A one-dimensional cluster A₂B with contact forces

The real line holds two bosons A of mass 1 and one particle B of mass 1. H = Σpᵢ²/2mᵢ + Σgᵢⱼδ(xᵢ − xⱼ) over three pairs (ħ = 1), where g(AA) = −1 and g(AB) = −3. Is A₂B stable, and where is the bottom E of its spectrum?

Decimal bounds, including those on the margin of stability, are rounded outwards (lower ones down, upper ones up). Percentages come from the printed bounds.

A pair of reduced mass μ has the cusp exp(−κ|x|), with κ = −μg: κ(AA) = 1 × 1/2 = 1/2 and κ(AB) = 3 × 1/2 = 3/2. So A₂ is bound at −½ × 1/2 × 1 = −1/4 and AB is bound at −½ × 3/2 × 3 = −9/4.

Hall–Post: the internal kinetic energy is the sum of the pairs' relative ones with weights (mᵢ + mⱼ)/3, and each weight divides that pair's energy. That gives E ≥ −(1/4)/(2/3) − 2 × (9/4)/(2/3) = −57/8 = −7.1250.

Barta: E is at least the least Hψ/ψ of any positive ψ. The product ψ of the three cusps cancels every δ, and decays in each gap at the rate a = Σκ of the pairs spanning it. With vᵢ = −∂ᵢ ln ψ/mᵢ, the two orderings up to reflection have
ordering | a | v | Hψ/ψ = −Σ½mv² | probability
AAB | 2, 3 | −2, −1, 3 | −2 − 1/2 − 9/2 = −7 | 4/7
ABA | 2, 2 | −2, 0, 2 | −2 − 2 = −4 | 3/7
The least value, in AAB, proves E ≥ −7. The probabilities go as 1/Πa, halved for ABA with no separate mirror image, and averaging gives E ≤ −40/7 ≤ −5.7142.

The v need not be a gradient. Squaring ∂ᵢ + mᵢvᵢ proves E ≥ −max Σ½mv² whenever the separation speeds of two neighbours, before and after their exchange, add up to at least −2g: 2 for AA and 6 for AB. The optimum rounds to this, with v reversed and negated in mirror images.
ordering | v | Σ½mv²
AAB | −1.86, −0.86, 2.73 | 5.82605
ABA | −2.41, 0, 2.41 | 5.8081
In AAB, for instance, AA has 2 × 1 = 2 and AB has 3.59 + 2.41 = 6 with ABA. Hence E ≥ −5.82605.

For an upper bound, let the rate in a gap depend freely on the two groups that it separates: a = 2.1 for A–AB and 2.9 for B–A₂.
ordering | probability | v | Σ½mv² | contacts Σga
AAB | 0.5915 | −2.1, −0.8, 2.9 | 6.730 | −2.1 − 8.7 = −10.8
ABA | 0.4085 | −2.1, 0, 2.1 | 4.410 | −6.3 − 6.3 = −12.6
The unrounded entries give E ≤ −5.7528, and sums of 3, 8 and 24 such functions, with identical particles told apart and then symmetrized, give −5.7717, −5.7768 and −5.7774 (0.50 s).

Against E ≤ −5.7774, relative gaps are 23% for Hall–Post, 21% for Barta and 0.73% for the unrounded v, whose bound is −5.8196 (5 ms). Uncertified, the optimum's multipliers (and the trial state) give probability 0.639 (0.612) to AAB and 0.361 (0.388) to ABA, while ⟨δ⟩ is 1.19 (1.24) for AA and 1.74 (1.72) for AB.

Thresholds are −9/4 for A + AB and −1/4 for B + A₂. So A₂B is stable, by at least 3.5274 and at most 3.5696, against A + AB.